Bounds on ground-state correlations in the ionic t–V model on the plaquette ladder at n = 1/2

Spinless fermions move on an infinite one-dimensional lattice with sites A, B, C and D in each cell. Each cell's bonds, with the far end's cell offset in brackets, are of three types:
  α (in plaquettes): A–B, C–D, with t = 1, V = 4
  β (in plaquettes): A–C, B–D, with t = 1, V = 4
  γ (between plaquettes): B–A(1), D–C(1), with t = 0.3, V = 1.2
Each site has three bonds.

  H = Σ_bonds [−t T_ij + V q_i q_j] + Σ_sites ε q_i,

with T_ij = c†_i c_j + h.c. and q_i = n_i − ½. Here ε = −0.5 on A and D; ε = 0.5 on B and C. There are n = 1/2 fermions per site, or 2 per cell, and e is the ground-state energy per site. What can be proved about ⟨q(A0)⟩ and ⟨q(B0) q(A1)⟩ and about other local means, in any ground state averaged over the translations and point symmetries of H? Sites are named by position, so B1 is site B of cell 1.

Bounds and proved ranges are rounded outwards (lower ends down, upper ends up). Percentages come from the printed numbers.

Averaging also over the particle–hole symmetry changes none of the means bounded here. The state's expectation values (moments) have the given density, and obey four more kinds of constraint. Minimizing and maximizing a mean over all symmetric moments that do so is a semidefinite program, whose dual certifies the range.

Positivity: ⟨O†O⟩ ≥ 0 for every O on one bond, and for all linear combinations of the following. Operators are taken from windows: those of radius 0 to 6, counted in bonds, around the sites B0 A1 hold 2, 6, 10, 14, 18, 22 and 26 sites. The largest supplies c_i. That of radius 4 supplies n_i; c†_i c_j; c_i c_j; q_i c_j. Here a pair i, j is a bond. Adjoints are included. Positivity is also imposed for all O on the sites A0 B0 C0 D0 A1 C1. These involve 665 moments and give e ≥ −1.552813.

Energy: a ground state lies below every trial state. Uncorrelated sites, filled at random so as to minimize just the on-site terms, have energy −1.4. A Hartree–Fock state with about equal densities on equivalent sites gives e ≤ −1.552600. A matrix-product state of bond dimension 16 gives e ≤ −1.552753. So the moments' energy is held below −1.552753.

Stationarity: ⟨[H, O]⟩ = 0 for every number-conserving O. A search among O of low degree gave 28 independent equations with no new moments, raising the bound to −1.552806. Examples follow.
O = c†_i c_j − h.c., with i = B1, j = A1, gives after merging equivalent terms
  −2⟨q(A1)⟩ + 2⟨q(B1)⟩ + ⟨T(A1,B1)⟩ − ⟨T(A1,D1)⟩ + ⟨T(B1,C1)⟩ − 0.3⟨T(A1,A2)⟩ + 0.3⟨T(B0,B1)⟩ − 4⟨q(C1) T(A1,B1)⟩ + 4⟨q(D1) T(A1,B1)⟩ + 1.2⟨q(A2) T(A1,B1)⟩ − 1.2⟨q(B0) T(A1,B1)⟩ = 0.
From the best trial state's unrounded means these terms are about −0.916, −0.916, 0.274, 0.081, 0.081, 0.002, 0.002, 0.546, 0.546, 0.150 and 0.150, which cancel to three decimals. Without stationarity, the moments found at the lowest and highest ⟨q(A0)⟩ make it 0.04 and −0.04.
O = c†_i c_j − h.c., with i = C1, j = A1, gives after merging equivalent terms
  −2⟨q(A1)⟩ + 2⟨q(B1)⟩ + ⟨T(A1,C1)⟩ − ⟨T(A1,D1)⟩ + ⟨T(B1,C1)⟩ + 0.3⟨T(B0,C1)⟩ − 0.3⟨T(D0,A1)⟩ − 4⟨q(B1) T(A1,C1)⟩ + 4⟨q(D1) T(A1,C1)⟩ − 1.2⟨q(B0) T(A1,C1)⟩ + 1.2⟨q(D0) T(A1,C1)⟩ = 0.
From the best trial state's unrounded means these terms are about −0.91634, −0.91634, 0.27292, 0.08130, 0.08130, 0.00469, 0.00469, 0.54480, 0.54480, 0.14911 and 0.14911, with sum 0.00004. Without stationarity, the moments found at the lowest and highest ⟨q(A0)⟩ make it 0.04 and −0.04.
O = c†_i c_j − h.c., with i = A1, j = B0, gives after merging equivalent terms
  0.6⟨q(A0)⟩ − 0.6⟨q(B0)⟩ + ⟨T(A0,A1)⟩ − ⟨T(B0,A1)⟩ − ⟨T(B0,B1)⟩ − ⟨T(B0,C1)⟩ + ⟨T(D0,A1)⟩ − 4⟨q(A0) T(B0,A1)⟩ − 4⟨q(D0) T(B0,A1)⟩ + 4⟨q(B1) T(B0,A1)⟩ + 4⟨q(C1) T(B0,A1)⟩ = 0.
From the best trial state's unrounded means these terms are about 0.275, 0.275, −0.007, −0.058, −0.007, −0.016, −0.016, −0.109, −0.114, −0.109 and −0.114, which cancel to three decimals.

Stability: the state is a ground state of H − μN for some chemical potential μ, so ⟨O†[H − μN, O]⟩ ≥ 0. This is imposed for linear combinations of one-site operators from the window of radius 4. Particle–hole symmetry allows μ = 0, so they may add or remove particles. Stability raises the bound on e to −1.552805. For Hermitian O it is the sum rule ⟨[O, [H, O]]⟩ ≥ 0:
  O = q(A1) gives ⟨T(A1,B1)⟩ + ⟨T(A1,C1)⟩ + 0.3⟨T(B0,A1)⟩ ≥ 0.

The table has the proved ranges as constraints are added, and then as some are weakened again.
constraints | ⟨q(A0)⟩ | ⟨q(B0) q(A1)⟩ | seconds
single bonds and energy | −0.4228 to 0.4955 | −0.2500 to 0.2500 | <0.1
positivity and energy | 0.4564 to 0.4597 | −0.2127 to −0.2097 | 3
+ stationarity | 0.4578 to 0.4582 | −0.2113 to −0.2110 | 3
+ stability | 0.4578 to 0.4582 | −0.2113 to −0.2110 | 3
no energy ceiling | −0.4258 to 0.4583 | −0.2496 to 0.2125 | 2
no energy ceiling and no stability | −0.4258 to 0.4583 | −0.2500 to 0.2500 | 2

With all constraints, the proved ranges are these, beside uncertified values.
mean | bonds apart | proved range | best trial state | mean field
⟨q(A0)⟩ | 0 | 0.4578 to 0.4582 | 0.4582 | 0.4583
⟨T(A0,B0)⟩ | 1 | 0.2738 to 0.2750 | 0.2741 | 0.2739
⟨T(B0,A1)⟩ | 1 | 0.0580 to 0.0592 | 0.0583 | 0.0577
⟨T(A0,C0)⟩ | 1 | 0.2723 to 0.2733 | 0.2729 | 0.2728
⟨q(B0) q(A1)⟩ | 1 | −0.2113 to −0.2110 | −0.2111 | −0.2109
⟨q(A0) q(C0)⟩ | 1 | −0.2287 to −0.2284 | −0.2286 | −0.2287
⟨q(A0) q(B0)⟩ | 1 | −0.2288 to −0.2287 | −0.2287 | −0.2288

The ranges prove, for instance, ⟨T(A0,B0)⟩ > ⟨T(B0,A1)⟩, ⟨T(A0,B0)⟩ > ⟨T(A0,C0)⟩, ⟨T(A0,C0)⟩ > ⟨T(B0,A1)⟩ and ⟨q(B0) q(A1)⟩ > ⟨q(A0) q(C0)⟩. They exclude the mean-field value of ⟨q(A0)⟩, ⟨T(B0,A1)⟩ and ⟨q(B0) q(A1)⟩. The energy itself is known to 0.034% of the 0.152753 gained over the uncorrelated sites: −1.552805 ≤ e ≤ −1.552753.